The saturation field of the spin-(3/2, ½) Ising–Heisenberg bond-alternating chain

Each cell n ∈ ℤ has spins aₙ and bₙ of lengths 3/2 and ½ (ħ = 1), and

H = H₀ − h Sᶻ_total, with H₀ = Σₙ [aₙ·bₙ − bᶻₙaᶻₙ₊₁].

Bracket h_sat, the least h at which the polarized state is a ground state.

Bounds and percentage ranges are rounded outwards (lower ends down, upper ends up), but values after ≈ are rounded to the nearest. Excesses come from the printed numbers.

The polarized state has ⟨H₀⟩ = 3/4 − 3/4 = 0 per cell. A magnon (one spin lowered by a step) of momentum k costs an eigenvalue of h + T, where the Hermitian matrix T has

T_aa = 0, T_bb = 0, T_ab = 0.5√3.

At every k, det(h + T) = h² − 0.75. The largest root in h is the same at every k (a flat band). Below it a magnon lowers the energy, so h_sat ≥ h₁ = √3/2 ≈ 0.86603.

For each spin let ν = s − Sᶻ and β = S⁺/√(2s). Then, summing the quadratic form over sites, H = const + β†(h + T)β + V, with

V = Σₙ [ν(aₙ)ν(bₙ) − ν(bₙ)ν(aₙ₊₁) + h ν(aₙ)(ν(aₙ) − 1)/3].

Magnons attract through ν(bₙ)ν(aₙ₊₁), so h₁ might not suffice.

N magnons that change H₀ by E prove h_sat ≥ −E/N. A site named twice is lowered twice. On Bloch sums of the magnon pairs a₁a₂, a₁b₂, b₁a₂ and b₁b₂ with momentum 0, H₀ changes by [[0, 0.5√3, 0.5√3, 0], [0.5√3, 0, 0, 0.5√3], [0.5√3, 0, −1, 0.5√3], [0, 0.5√3, 0.5√3, 0]], with lowest level at most −2.0914, so h_sat ≥ 1.0457, above h₁. Each row below limits the span from the first magnon to the last, in sites ordered a₁, b₁, a₂, …, which cramps the larger N.

N | greatest span | states | momentum | mean span | h_sat ≥ | above h₁?
2 | 48 | 97 | 0 | 1.6 | 1.04573 | yes
3 | 24 | 601 | 0 | 3.7 | 1.06717 | yes
4 | 12 | 668 | 0 | 5.7 | 1.08571 | yes
5 | 8 | 496 | 0 | 7.4 | 1.03631 | yes
6 | 6 | 269 | 0 | 5.3 | 0.91575 | yes

The four magnons favour b₁a₂b₃a₄ (17%), b₁a₂a₃a₄ (8.6%) and b₁b₂b₃a₄ (8.6%), with the rest spread over other configurations. A matrix-product state of bond dimension 8 has ⟨H₀⟩ ≤ −1.134163 and ⟨Sᶻ⟩ ≥ 0.999999 per cell, which gives h_sat ≥ (0 + 1.134163)/(2 − 0.999999) ≥ 1.13416.

From above, H is the sum of the translates of

K = a₁·b₁ − bᶻ₁aᶻ₂ − h[(1/2) (aᶻ₁ + aᶻ₂) + bᶻ₁],

whose polarized state lies below all its states with 1, 2, 3 and 4 magnons beyond h ≈ 1.823, 1.387, 1.151 and 0.723 respectively (no larger number needs more than the highest of these), so h_sat ≤ 1.823. Longer runs of sites, and added terms that cancel between translates, give these upper bounds:

best cluster tried of each length | equal shares | best terms added | excess over 1.13416 | time
a₁b₁a₂ | 1.823 | 1.152 | 1.6% | 0.05 s
a₁…b₂ | 1.823 | 1.152 | 1.6% | 0.06 s
a₁…a₃ | 1.50001 | 1.1367 | 0.22% | 0.2 s
a₁…b₃ | 1.857 | 1.1367 | 0.22% | 0.6 s
b₁…b₄ | 2.415 | 1.13462 | 0.041% | 2 s

So 1.13416 ≤ h_sat ≤ 1.13462, which exceeds h₁ by 30.9 to 31.1%. The lower bound comes from the matrix-product state, and the upper from the row b₁…b₄, by separate certificates that are not printed.

With coupling g on bᶻₙaᶻₙ₊₁, and 2, 3 and 4 magnons kept within spans of only 32, 16 and 10 sites, which can understate or hide their binding:

g | h₁ | reached at | from 2 to 4 magnons | best upper bound on a₁…b₃
−0.25 | (6 + √57)/8 ≈ 1.6937 | every k | 1.7353 (N = 4) | 1.7482
−0.5 | (2 + √13)/4 ≈ 1.4014 | every k | 1.4962 (N = 4) | 1.5230
−1.5 | (−2 + √13)/4 ≈ 0.4014 | every k | 0.8405 (N = 4) | 0.8414